Bound states of a waveguide link with two leads

← A · B · · · ·
· C D E F · · ·
· · G H I · · ↑
· J K L M N O P
· Q R · S T · U
· V · · · · · ·

The lettered columns are 5, 5, 4, 5, 3, 4 and 5 wide, and the rows, from the top, 3, 3, 4, 5, 5 and 3 high. Each arrow continues its row or column to infinity. With hard walls, bound the eigenvalues λₙ of −∇² below the continuum.

Bounds are rounded outwards (lower ones down, upper ones up). Gaps and binding energies come from the printed numbers.

The leads are 3 and 5 wide, so the continuum's edge is π²/25 = 0.3947842. Hersch's method gives each shared border its own number p, and adds p∫ψ² over that border to the energy on one side and −p∫ψ² on the other, which changes nothing in total. Each piece then separates into intervals with these Robin coefficients at their ends (∞ at walls), and λ₁ is at least the lowest piece's level. The table gives each interval's two coefficients and its ground state, with rounded constants and coordinates measured within the piece, and adds up the exact levels, each rounded down.

piece | x ends: ground state | y ends: ground state | level ≥
A | (1, ∞): sin(0.531(5−x)) | (−0.5, ∞): sinh(0.429(3−y)) | 0.281 − 0.185 = 0.096
B | (∞, ∞): sin(πx/4) | (−0.74, ∞): sinh(0.721(3−y)) | 0.616 − 0.520 = 0.096
C | (∞, −0.66): sinh(0.658x) | (∞, 0.5): sin(0.725y) | −0.434 + 0.525 = 0.091
D | (0.66, −0.2): sinh(0.152x + 0.23) | (−0.21, ∞): sin(0.339(3−y)) | −0.024 + 0.114 = 0.090
E | (0.2, 0.21): cos(0.300x − 0.59) | (−0.23, 0.74): sinh(0.0115(3−y) + 0.016) | 0.089 − 0.001 = 0.088
F | (−0.21, ∞): sinh(0.0778(5−x)) | (−0.23, ∞): sin(0.312(3−y)) | −0.007 + 0.097 = 0.090
G | (∞, −0.08): sin(0.253x) | (−0.05, 0.21): cos(0.156y + 0.31) | 0.063 + 0.024 = 0.087
H | (0.08, 0.1): cos(0.206x − 0.37) | (0.01, 0.23): cos(0.216y − 0.046) | 0.042 + 0.046 = 0.088
I | (−0.1, ∞): sin(0.233(5−x)) | (−0.03, 0.23): cos(0.184y + 0.16) | 0.054 + 0.033 = 0.087
J | (∞, −0.27): sinh(0.212x) | (0.1, ∞): sin(0.367(5−y)) | −0.046 + 0.134 = 0.088
K | (0.27, 0.02): cos(0.204x − 0.92) | (0.25, 0.05): cos(0.217y − 0.86) | 0.041 + 0.046 = 0.087
L | (−0.02, 0): cosh(0.0717(4−x)) | (∞, −0.01): sin(0.308y) | −0.006 + 0.094 = 0.088
M | (0, 0.32): cos(0.202x) | (0.31, 0.03): cos(0.219y − 0.96) | 0.040 + 0.047 = 0.087
N | (−0.32, 0.54): sinh(0.287(3−x) + 0.59) | (0.25, ∞): sin(0.421(5−y)) | −0.083 + 0.177 = 0.094
O | (−0.54, 0.29): cosh(0.544(4−x) + 0.59) | (∞, ∞): sin(πy/5) | −0.297 + 0.394 = 0.097
P | (−0.29, ∞): sinh(0.243(5−x)) | (0.55, 0.55): cos(0.384y − 0.96) | −0.060 + 0.147 = 0.087
Q | (∞, −0.07): sin(0.262x) | (0.59, −0.1): sin(0.145y + 0.24) | 0.068 + 0.021 = 0.089
R | (0.07, ∞): sin(0.353(5−x)) | (∞, −0.25): sinh(0.178y) | 0.124 − 0.032 = 0.092
S | (∞, 0.2): sin(0.406x) | (∞, −0.31): sinh(0.272y) | 0.164 − 0.074 = 0.090
T | (−0.2, ∞): sin(0.351(3−x)) | (∞, −0.25): sinh(0.178y) | 0.123 − 0.032 = 0.091
U | (∞, ∞): sin(πx/5) | (∞, −0.55): sinh(0.545y) | 0.394 − 0.298 = 0.096
V | (∞, ∞): sin(πx/5) | (∞, −0.59): sinh(0.547y) | 0.394 − 0.300 = 0.094

The lead at A, with p = −1, has π²/9 − 1² ≥ 0.096 and the lead at P, with p = −0.55, has π²/25 − 0.55² ≥ 0.092. So λ₁ ≥ 0.087.

Cutting off a lead 1.5 widths down with a Robin wall of coefficient κ leaves a tail that costs at least its threshold minus κ². So λₙ is at least the smaller of that and the cut region's n-th level, which finite elements bound by Lehmann–Goerisch. The same functions, with tails that decay at the rate κ, give upper bounds. Binding is the edge minus the upper bound.

n | widest lead's κ | lower | upper | binding/edge | gap/binding
1 | 0.5422 | 0.100703 | 0.100704 | 74.5% | 0.00034%
2 | 0.4758 | 0.168296 | 0.168300 | 57.4% | 0.0018%
3 | 0.4387 | 0.202272 | 0.202276 | 48.8% | 0.0021%
4 | 0.3387 | 0.279971 | 0.279977 | 29.1% | 0.0052%
5 | 0.2905 | 0.310341 | 0.310346 | 21.4% | 0.0059%
6 | 0.2664 | 0.323766 | 0.323773 | 18.0% | 0.0099%

Neumann cuts at the arrows' tails (Robin ones in narrower leads) leave level 7 at or above 0.4089, so exactly six levels lie below the edge. The maps give the trial probabilities in percent (uncertified), with the sign of ψ, or ± where both signs matter.

n = 1, with under 1% in the leads:
<1  · <1  ·  ·  ·  ·
<1  2  5  2  ·  ·  ·
 · 11 24 11  ·  ·  ·
 1 13 16 11  1 <1 <1
 1  1  ·  1 <1  · <1
<1  ·  ·  ·  ·  ·  ·

n = 2, with under 1% in the leads:
 <1   ·  <1   ·   ·   ·   ·
 <1  <1  −1  −1   ·   ·   ·
  ·  +1  −2  −5   ·   ·   ·
+15 +26  ±2 −11  −2  <1  <1
+16 +15   ·  −2  −1   ·  <1
 <1   ·   ·   ·   ·   ·   ·

n = 3, with under 1% in the leads:
 <1   ·  <1   ·   ·   ·   ·
 <1  −3  −4  −1   ·   ·   ·
  ·  −7  −8  ±1   ·   ·   ·
 +3  ±3  ±1 +29 +11  +1  <1
 +5  +4   · +14  +5   ·  <1
 <1   ·   ·   ·   ·   ·   ·

n = 4, with under 1% in the leads:
 <1   ·  <1   ·   ·   ·   ·
 <1  −1  +4  +6   ·   ·   ·
  · −12  ±7 +20   ·   ·   ·
 +3 −14  −5  ±3  −2  <1  <1
+12  +4   ·  −4  −2   ·  <1
 +1   ·   ·   ·   ·   ·   ·

n = 5, with 2% in the leads:
 <1   ·  −1   ·   ·   ·   ·
 <1  −7 −10  −1   ·   ·   ·
  ·  −8  ±7  ±2   ·   ·   ·
 −1  +4 +15  ±8  −5  −6 −12
 −2  <1   ·  −5  −3   ·  −1
 <1   ·   ·   ·   ·   ·   ·

n = 6, with 10% in the leads:
 <1   ·  <1   ·   ·   ·   ·
 <1  −2  −2  <1   ·   ·   ·
  ·  −3  ±1  +1   ·   ·   ·
 <1  +1  +3  ±2  ±1 +11 +50
 <1  <1   ·  −4  −2   ·  +7
 <1   ·   ·   ·   ·   ·   ·